A one-dimensional mixture of one Bose gas and one Fermi gas with contact repulsion

Spinless particles fill an infinite line, with ħ = 1, total density 1 and pair potentials λc δ(x − x′). We bound the ground-state energy per particle, E, at λ = 0.02, 0.2, 1 and 10.

Species | Density | Mass | c with A | c with B
A (boson) | 0.6 | 1 | 8 | 1
B (fermion) | 0.4 | 1 | 1 | –

Bounds on E and e(γ) are rounded outwards (lower ones down, upper ones up). Gaps come from the printed numbers.

A Lieb–Liniger gas of density n, inverse mass μ and coupling g has the energy density μn³e(γ)/2, with γ = g/(μn). Here e rises from γ at weak coupling to π²/3, and is enclosed from its integral equation, at the unrounded γ. The lowest state of any symmetry is bosonic, so this is a lower bound for any set of species that share μ and g. Split H into such pieces, where the μ's of those that hold a species add to at most its 1/mass, and the g's of those that hold a pair to at most its λc. The pieces' energies add to a lower bound. Like fermions never meet, so their coupling counts as ∞.

λ | Piece | n | μ | g | γ | e(γ) ≥ | Energy
0.02 | AB | 1 | 0.015 | 0.02 | 1.33 | 0.79234 | 0.005943
0.02 | A | 0.6 | 0.985 | 0.14 | 0.237 | 0.19157 | 0.020379
0.02 | B | 0.4 | 0.985 | ∞ | ∞ | 3.2898 | 0.103694
So E ≥ 0.13001.
0.2 | AB | 1 | 0.11 | 0.2 | 1.82 | 0.98537 | 0.05420
0.2 | A | 0.6 | 0.89 | 1.4 | 2.62 | 1.2476 | 0.11992
0.2 | B | 0.4 | 0.89 | ∞ | ∞ | 3.2898 | 0.09369
So E ≥ 0.2678.
1 | AB | 1 | 0.29 | 1 | 3.45 | 1.4632 | 0.2122
1 | A | 0.6 | 0.71 | 7 | 16.4 | 2.6231 | 0.2011
1 | B | 0.4 | 0.71 | ∞ | ∞ | 3.2898 | 0.0747
So E ≥ 0.488.
10 | AB | 1 | 1 | 10 | 10.0 | 2.310 | 1.155
So E ≥ 1.15. Unused coupling: AA 70.

From above, a group of species shares one Lieb–Liniger wavefunction, with μ averaged over its particles and g over its pairs. Groups that overlap are independent, and add the mean field λc n n′ for each two of their species. Separate domains divide the line; n is then the density inside one, and its energy is weighted by its share.

λ | Group | Domain (share) | n | μ | g | γ | e(γ) ≤ | Energy
0.02 | A | 1 (1) | 0.6 | 1 | 0.16 | 0.267 | 0.212811 | 0.0229836
0.02 | B | 1 (1) | 0.4 | 1 | ∞ | ∞ | 3.28987 | 0.1052758
Mean field adds 0.0048000, so E ≤ 0.13306.
0.2 | A | 1 (1) | 0.6 | 1 | 1.6 | 2.67 | 1.261 | 0.13619
0.2 | B | 1 (1) | 0.4 | 1 | ∞ | ∞ | 3.290 | 0.10528
Mean field adds 0.04800, so E ≤ 0.2895.
1 | A | 1 (1) | 0.6 | 1 | 8 | 13.3 | 2.502 | 0.2702
1 | B | 1 (1) | 0.4 | 1 | ∞ | ∞ | 3.290 | 0.1053
Mean field adds 0.2400, so E ≤ 0.616.
10 | A | 1 (0.59) | 60/59 | 1 | 80 | 78.7 | 3.129 | 0.971
10 | B | 2 (0.41) | 40/41 | 1 | ∞ | ∞ | 3.290 | 0.626
So E ≤ 1.60.

Method | λ = 0.02 | λ = 0.2 | λ = 1 | λ = 10
E ≥, pieces of one species (0.02 s per λ) | 0.12825 | 0.2414 | 0.375 | 0.45
E ≥, pieces of up to two species (0.03 s) | 0.13001 | 0.2678 | 0.488 | 1.15
E ≤, all independent | 0.13306 | 0.2895 | 0.616 | 2.86
E ≤, one group | 1.64494 | 1.6450 | 1.645 | 1.65
E ≤, all apart | 0.28988 | 0.7381 | 1.263 | 1.60
E ≤, best grouping | 0.13306 | 0.2895 | 0.616 | 1.60
best gap/upper bound | 2.3% | 7.5% | 21% | 28%